Testing the correlations of five spins 1

Let Cᵢⱼ = ⟨Sᵢ·Sⱼ⟩, with ħ = 1. Does any state have these values?
  (a) C₁₂ = −0.2, C₁₃ = −1.2, C₁₄ = −1, C₁₅ = −0.2, C₂₃ = −0.7, C₂₄ = −0.3, C₂₅ = −1.3, C₃₄ = −0.4, C₃₅ = 0, C₄₅ = 0.2
  (b) C₁₂ = 0.2, C₁₃ = −0.1, C₁₄ = −0.1, C₁₅ = −1.1, C₂₃ = −0.5, C₂₄ = −1.9, C₂₅ = −0.2, C₃₄ = −0.7, C₃₅ = −1.1, C₄₅ = −0.8
  (c) C₁₂ = −0.9, C₁₃ = −0.1, C₁₄ = −0.1, C₁₅ = −1.3, C₂₃ = −0.4, C₂₄ = −0.5, C₂₅ = 0.1, C₃₄ = −2, C₃₅ = 0.1, C₄₅ = 0

(a) Each lies in a pair's range, [−2, 1]. The total spin S of a group fixes Σ Sᵢ·Sⱼ over its pairs at [S(S+1) − Σ s(s+1)]/2, and two groups with largest spins a ≥ b have a scalar product of at least −b(a + 1). So sums of C have floors, which the tables test on each group of sites.

For three sites, the sum over all pairs is at least (0 − 3·2)/2, at S = 0. The sum from each site in turn to the rest, such as C₁₂ + C₁₃, is at least (−1)·3.
sites | all pairs ≥ −3 | each site with the rest ≥ −3
1 2 3 | −2.1 | −1.4, −0.9, −1.9
1 2 4 | −1.5 | −1.2, −0.5, −1.3
1 2 5 | −1.7 | −0.4, −1.5, −1.5
1 3 4 | −2.6 | −2.2, −1.6, −1.4
1 3 5 | −1.4 | −1.4, −1.2, −0.2
1 4 5 | −1 | −1.2, −0.8, 0
2 3 4 | −1.4 | −1, −1.1, −0.7
2 3 5 | −2 | −2, −0.7, −1.3
2 4 5 | −1.4 | −1.6, −0.1, −1.1
3 4 5 | −0.2 | −0.4, −0.2, 0.2

For four sites, the sum over all pairs is at least (0 − 4·2)/2, at S = 0. The sum from each site in turn to the rest, such as C₁₂ + C₁₃ + C₁₄, is at least (−1)·4. The three ways of splitting them into two pairs give sums such as C₁₃ + C₁₄ + C₂₃ + C₂₄, of at least (−2)·3.
sites | all pairs ≥ −4 | each site with the rest ≥ −4 | two against two ≥ −6
1 2 3 4 | −3.8 | −2.4, −1.2, −2.3, −1.7 | −3.2, −2.3, −2.1
1 2 3 5 | −3.6 | −1.6, −2.2, −1.9, −1.5 | −3.4, −1.1, −2.7
1 2 4 5 | −2.8 | −1.4, −1.8, −1.1, −1.3 | −2.8, −0.5, −2.3
1 3 4 5 | −2.6 | −2.4, −1.6, −1.2, 0 | −1.6, −1.6, −2
2 3 4 5 | −2.5 | −2.3, −1.1, −0.5, −1.1 | −2, −2.2, −0.8

For five sites, the sum over all pairs is at least (0 − 5·2)/2, at S = 0. The sum from each site in turn to the rest, such as C₁₂ + C₁₃ + C₁₄ + C₁₅, is at least (−1)·5.
sites | all pairs ≥ −5 | each site with the rest ≥ −5
1 2 3 4 5 | −5.1 | −2.6, −2.5, −2.3, −1.5, −1.3

So no state has them: C₁₂ + C₁₃ + C₁₄ + C₁₅ + C₂₃ + C₂₄ + C₂₅ + C₃₄ + C₃₅ + C₄₅ = −0.2 − 1.2 − 1 − 0.2 − 0.7 − 0.3 − 1.3 − 0.4 + 0.2 = −5.1 is 2.0% beyond its floor.

(b) Each lies in a pair's range, [−2, 1].

sites | all pairs ≥ −3 | each site with the rest ≥ −3
1 2 3 | −0.4 | 0.1, −0.3, −0.6
1 2 4 | −1.8 | 0.1, −1.7, −2
1 2 5 | −1.1 | −0.9, 0, −1.3
1 3 4 | −0.9 | −0.2, −0.8, −0.8
1 3 5 | −2.3 | −1.2, −1.2, −2.2
1 4 5 | −2 | −1.2, −0.9, −1.9
2 3 4 | −3.1 | −2.4, −1.2, −2.6
2 3 5 | −1.8 | −0.7, −1.6, −1.3
2 4 5 | −2.9 | −2.1, −2.7, −1
3 4 5 | −2.6 | −1.8, −1.5, −1.9

So no state has them: C₂₃ + C₂₄ + C₃₄ = −0.5 − 1.9 − 0.7 = −3.1 is 3.3% beyond its floor.

(c) Each lies in a pair's range, [−2, 1].

sites | all pairs ≥ −3 | each site with the rest ≥ −3
1 2 3 | −1.4 | −1, −1.3, −0.5
1 2 4 | −1.5 | −1, −1.4, −0.6
1 2 5 | −2.1 | −2.2, −0.8, −1.2
1 3 4 | −2.2 | −0.2, −2.1, −2.1
1 3 5 | −1.3 | −1.4, 0, −1.2
1 4 5 | −1.4 | −1.4, −0.1, −1.3
2 3 4 | −2.9 | −0.9, −2.4, −2.5
2 3 5 | −0.2 | −0.3, −0.3, 0.2
2 4 5 | −0.4 | −0.4, −0.5, 0.1
3 4 5 | −1.9 | −1.9, −2, 0.1

For four sites, the sum over all pairs is at least (0 − 4·2)/2, at S = 0. The sum from each site in turn to the rest, such as C₁₂ + C₁₃ + C₁₄, is at least (−1)·4. The three ways of splitting them into two pairs give sums such as C₁₃ + C₁₄ + C₂₃ + C₂₄, of at least (−2)·3.
sites | all pairs ≥ −4 | each site with the rest ≥ −4 | two against two ≥ −6
1 2 3 4 | −4 | −1.1, −1.8, −2.5, −2.6 | −1.1, −3.4, −3.5
1 2 3 5 | −2.5 | −2.3, −1.2, −0.4, −1.1 | −1.7, −2.5, −0.8
1 2 4 5 | −2.7 | −2.3, −1.3, −0.6, −1.2 | −1.8, −2.7, −0.9
1 3 4 5 | −3.4 | −1.5, −2, −2.1, −1.2 | −3.3, −3.4, −0.1
2 3 4 5 | −2.7 | −0.8, −2.3, −2.5, 0.2 | −2.3, −2.3, −0.8

For five sites, the sum over all pairs is at least (0 − 5·2)/2, at S = 0. The sum from each site in turn to the rest, such as C₁₂ + C₁₃ + C₁₄ + C₁₅, is at least (−1)·5.
sites | all pairs ≥ −5 | each site with the rest ≥ −5
1 2 3 4 5 | −5.1 | −2.4, −1.7, −2.4, −2.6, −1.1

So no state has them: C₁₂ + C₁₃ + C₁₄ + C₁₅ + C₂₃ + C₂₄ + C₂₅ + C₃₄ + C₃₅ + C₄₅ = −0.9 − 0.1 − 0.1 − 1.3 − 0.4 − 0.5 + 0.1 − 2 + 0.1 = −5.1 is 2.0% beyond its floor.